Rydberg blockade on a 19-site patch of the Lieb lattice, at detuning Δ = 1

19 atoms sit on a square grid of spacing 1 (dots are empty):
  .  1  2  .  .  .
  .  3  .  .  .  .
  4  5  6  7  8  9
  . 10  .  .  .  .
 11 12 13 14 15 16
  . 17  .  .  .  .
  . 18 19  .  .  .
A radius of 1.6 blockades 28 pairs. No such pair may be doubly excited. In units of half the Rabi frequency, H = −Σ σˣᵢ − Δk on the allowed configurations, where k counts excited atoms and Δ = 1. Bound the lowest energy E₀.

Bounds, including those on Hψ/ψ, ⟨k⟩ and the cliques' levels, are rounded outwards (lower ones down, upper ones up). Widths come from the printed bounds.

Keeping the blockade only inside the cliques {1,2,3}, {4,5,10}, {6,7}, {8,9}, {11,12,17}, {13,14}, {15,16}, {18,19} enlarges the space, which can only lower the energy. Each clique is then a superatom whose drive grows as √size, with lowest level −(1 + √(1 + 4×3))/2 > −2.303 and −(1 + √(1 + 4×2))/2 = −2, so E₀ ≥ −3×2.303 − 5×2 = −16.909.

Off-diagonal elements are ≤ 0, so E₀ ≥ min Hψ/ψ for any ψ > 0 (Barta). The N(k) configurations with k excitations leave at most F(k) atoms free to be excited. Take ψ = 0.81ᵏ. Then Hψ/ψ (last column) is lowest for an excited set that leaves the most free:
k | N | such a set | its free atoms | F | −k/0.81 − k − 0.81F ≥
0 | 1 | {} | {1…19} | 19 | −15.39
1 | 19 | {9} | {1…7,10…19} | 17 | −16.01
2 | 143 | {7,9} | {1…5,10…19} | 15 | −16.62
3 | 556 | {7,9,16} | {1…5,10…14,17,18,19} | 13 | −17.24
4 | 1217 | {7,9,14,16} | {1…5,10,11,12,17,18,19} | 11 | −17.85
5 | 1530 | {1,7,9,14,16} | {4,5,10,11,12,17,18,19} | 8 | −17.66
6 | 1085 | {1,4,6,8,14,16} | {11,12,17,18,19} | 5 | −17.46
7 | 409 | {1,4,6,8,11,13,15} | {18,19} | 2 | −17.27
8 | 64 | {1,4,6,8,11,13,15,18} | {} | 0 | −17.88
So this ψ gives E₀ ≥ −17.88. From above, ψ = 1ᵏ weights the rows by N×1ᵏ ≈ 1, 19, 143, 556, 1217, 1530, 1085, 409, 64. The unrounded weights give ⟨k⟩ ≥ 4.851, so E₀ ≤ −(1 + 2/1)⟨k⟩ ≤ −14.55.

Now let ψ be any function of k. Barta gives E₀ ≥ −17.54 if every ratio r(k) = ψ(k+1)/ψ(k) has F(k)r(k) ≤ 17.54 − k − k/r(k−1). Rounding each down:
  r(0) = 17.54/19 → 0.923
  r(1) = (17.54 − 1 − 1/0.923)/17 → 0.909
  r(2) = (17.54 − 2 − 2/0.909)/15 → 0.889
  r(3) = (17.54 − 3 − 3/0.889)/13 → 0.858
  r(4) = (17.54 − 4 − 4/0.858)/11 → 0.807
  r(5) = (17.54 − 5 − 5/0.807)/8 → 0.793
  r(6) = (17.54 − 6 − 6/0.793)/5 → 0.794
  r(7) = (17.54 − 7 − 7/0.794)/2 → 0.861
and finally 17.54 − 8 − 8/0.861 ≈ 0.25 ≥ 0. This is a tridiagonal eigenproblem with squared off-diagonals (k+1)F(k) = 19, 34, 45, 52, 55, 48, 35, 16. Rayleigh's upper bound replaces F(k) by its mean (k+1)N(k+1)/N(k), giving 19, 2²×143/19 ≈ 30.1, 3²×556/143 ≈ 35.0, 4²×1217/556 ≈ 35.0, 5²×1530/1217 ≈ 31.4, 6²×1085/1530 ≈ 25.5, 7²×409/1085 ≈ 18.5, 8²×64/409 ≈ 10.0.

Or each excited atom brings its own factor:
atoms | neighbours | factor | true occupation ≈
9, 16 | 9: {8} | 1.02 | 0.56
1, 2, 18, 19 | 1: {2,3} | 0.89 | 0.32
7, 14 | 7: {6,8} | 1.02 | 0.35
8, 15 | 8: {7,9} | 0.96 | 0.12
4, 11 | 4: {3,5,10} | 0.94 | 0.51
5, 12 | 5: {3,4,6,10} | 0.83 | 0.13
6, 13 | 6: {3,5,7,10} | 0.96 | 0.28
3, 17 | 3: {1,2,4,5,6} | 0.53 | 0.01
10 | 10: {4,5,6,11,12,13} | 0.53 | 0.01
Of the 5024 configurations, none is worse than the first of these three:
  {7,9,14,16} excited, {1…5,10,11,12,17,18,19} free: −4 − 4/1.02 − 4×0.89 − 3×0.53 − 2×0.94 − 2×0.83 ≥ −16.612
  {7,9,16} excited, {1…5,10…14,17,18,19} free: −3 − 3/1.02 − 4×0.89 − 3×0.53 − 2×0.94 − 2×0.83 − 0.96 − 1.02 ≥ −16.612
  {9,16} excited, {1…7,10…14,17,18,19} free: −2 − 2/1.02 − 4×0.89 − 3×0.53 − 2×0.94 − 2×0.83 − 2×0.96 − 2×1.02 ≥ −16.611
So E₀ ≥ −16.612, against −17.88 with one factor.

Barta's and Rayleigh's bounds, each optimized separately, with parameters counted after symmetry and widths relative to the 7.236 that driving provably gains below −8:
  ψ(k), from the two tridiagonal eigenvalues (8 parameters): [−17.5325, −14.5930], 41%
  a factor per excited atom (9 parameters, 0.1 s): [−16.5785, −15.1679], 19%
  × a function of k (16 parameters, 0.1 s): [−16.3120, −15.1711], 16%
  × a factor per free atom (23 parameters, 0.4 s): [−15.4885, −15.2286], 3.6%
  × pair factors at distance 2 in the blockade graph (35 parameters, 0.5 s): [−15.4521, −15.2292], 3.1%
  eigenvector (all 5024 configurations): [−15.2361, −15.2360]

Elsewhere ψ(k) gives [−4.27, −3.96] at Δ = −4, [−12.95, −10.50] at Δ = 0, [−23.03, −20.30] at Δ = 2 and [−160.81, −160.49] at Δ = 20. For large Δ the ends approach −8Δ − 16/Δ and −8Δ − 10.0/Δ.